Casimir inequalities for a spin-½ Heisenberg strip with five sites and one triangle per cell

Each cell n ∈ ℤ has spins aₙ, bₙ, cₙ, dₙ and fₙ of length ½ (ħ = 1), and

H = Σₙ [aₙ·bₙ + bₙ·cₙ + aₙ·cₙ + bₙ·dₙ + fₙ·bₙ₊₁ + dₙ·fₙ].

Bound the ground-state energy per cell, e, in exact rationals by adding angular momenta.

Bounds and percentage ranges are rounded outwards (lower ends down, upper ends up). The gap and percentages come from the printed bounds.

Averaged over n, let x = ⟨aₙ·bₙ + bₙ·cₙ⟩/2, y = ⟨aₙ·cₙ⟩, z = ⟨bₙ·dₙ + fₙ·bₙ₊₁⟩/2 and u = ⟨dₙ·fₙ⟩, so that e = 2x + y + 2z + u. A block here is two groups of spins, with one coupling inside each and one between them. The pairs in a group of total length A add up to [A(A + 1) − Σs(s + 1)]/2, and groups of lengths A ≥ B have a scalar product in [−B(A + 1), AB]. A block's lowest level, averaged over its images under the lattice's symmetries, is a linear inequality on the means, and a linear program combines these.

Single bonds give x ≥ −3/4, y ≥ −3/4, z ≥ −3/4 and u ≥ −3/4, so e ≥ −3/2 − 3/4 − 3/2 − 3/4 = −9/2 = −4.5.

Blocks of three spins:
- (a₁ + b₁ + c₁)² ≥ 3/4 (spin ½ or more) puts its three pairs' sum at or above (3/4 − 3×3/4)/2, so 2x + y ≥ −3/4 (the last optimum had −9/4).
- b₂·(f₁ + d₂) ≥ −½×(1 + 1), so z ≥ −1/2 (was −3/4).
- d₁·(b₁ + f₁) ≥ −½×(1 + 1), so z + u ≥ −1 (was −3/2).
Then e = (2x + y) + z + (z + u) ≥ −3/4 − 1/2 − 1 = −9/4 = −2.25. An optimal point is x = 0, y = −3/4, z = −1/2, u = −1/2. Such blocks of four, five or six gain nothing in x, y, z and u alone.

All two-group blocks of up to six among seven consecutive spins (ordered a₁, b₁, c₁, d₁, f₁, a₂, …), with 15 unknowns, stay at −9/4.

From above, take products of blocks in which two groups at full length are coupled to their least total spin. The projection theorem gives the moments, and a bond between blocks has their product. Periods of 1 and 2 cells were searched.
- Single spins, repeated every two cells: point a₁, c₁, d₁, b₂, c₂, f₂ up and b₁, f₁, a₂, d₂ down. Then x = (−3×1/4 + 1/4)/4 = −1/8, y = (1/4 − 1/4)/2 = 0, z = −1/4 and u = −1/4, so e ≤ −1.
- Pairs, repeated every two cells: couple a₁ with c₁ to a singlet, so that ⟨a₁·c₁⟩ = −3/4; likewise b₁ with d₁; likewise f₁ with b₂; likewise a₂ with c₂; likewise d₂ with f₂. Then x = 0, y = −3/4, z = (−2×3/4 + 2×0)/4 = −3/8 and u = (0 − 3/4)/2 = −3/8, so e ≤ −15/8 = −1.875.
- Up to five spins: nothing lower was found.

Numerically, weighted clusters of 13 spins certify e ≥ −2.120 (0.3 s for the best cluster tried), and a matrix-product state of bond dimension 32 certifies e ≤ −2.079 (2 s). The gap between the rational bounds −9/4 and −15/8 is 0.375, about 18% of |e| ≈ 2.079. By the numerical bounds, the rational lower bound's own error is 34 to 46% of that gap.

The matrix-product state has x = 0.000, y = −0.750, z = −0.443 and u = −0.443 (uncertified). Its excess over −9/4 is the sum of each inequality's slack times its multiplier:

inequality | slack | multiplier | product
2x + y ≥ −3/4 | 0.000 | 1 | 0.000
z ≥ −1/2 | 0.057 | 1 | 0.057
z + u ≥ −1 | 0.114 | 1 | 0.114

These products, from the rounded means, add up to 0.171.

With coupling J on the u bonds, e = 2x + y + 2z + Ju. The inequalities above give:

J | optimal x, y, z, u | e ≥
0 to 2 | 0, −3/4, −1/2, −1/2 | −7/4 − (1/2)J
2 to 4 | 0, −3/4, −1/4, −3/4 | −5/4 − (3/4)J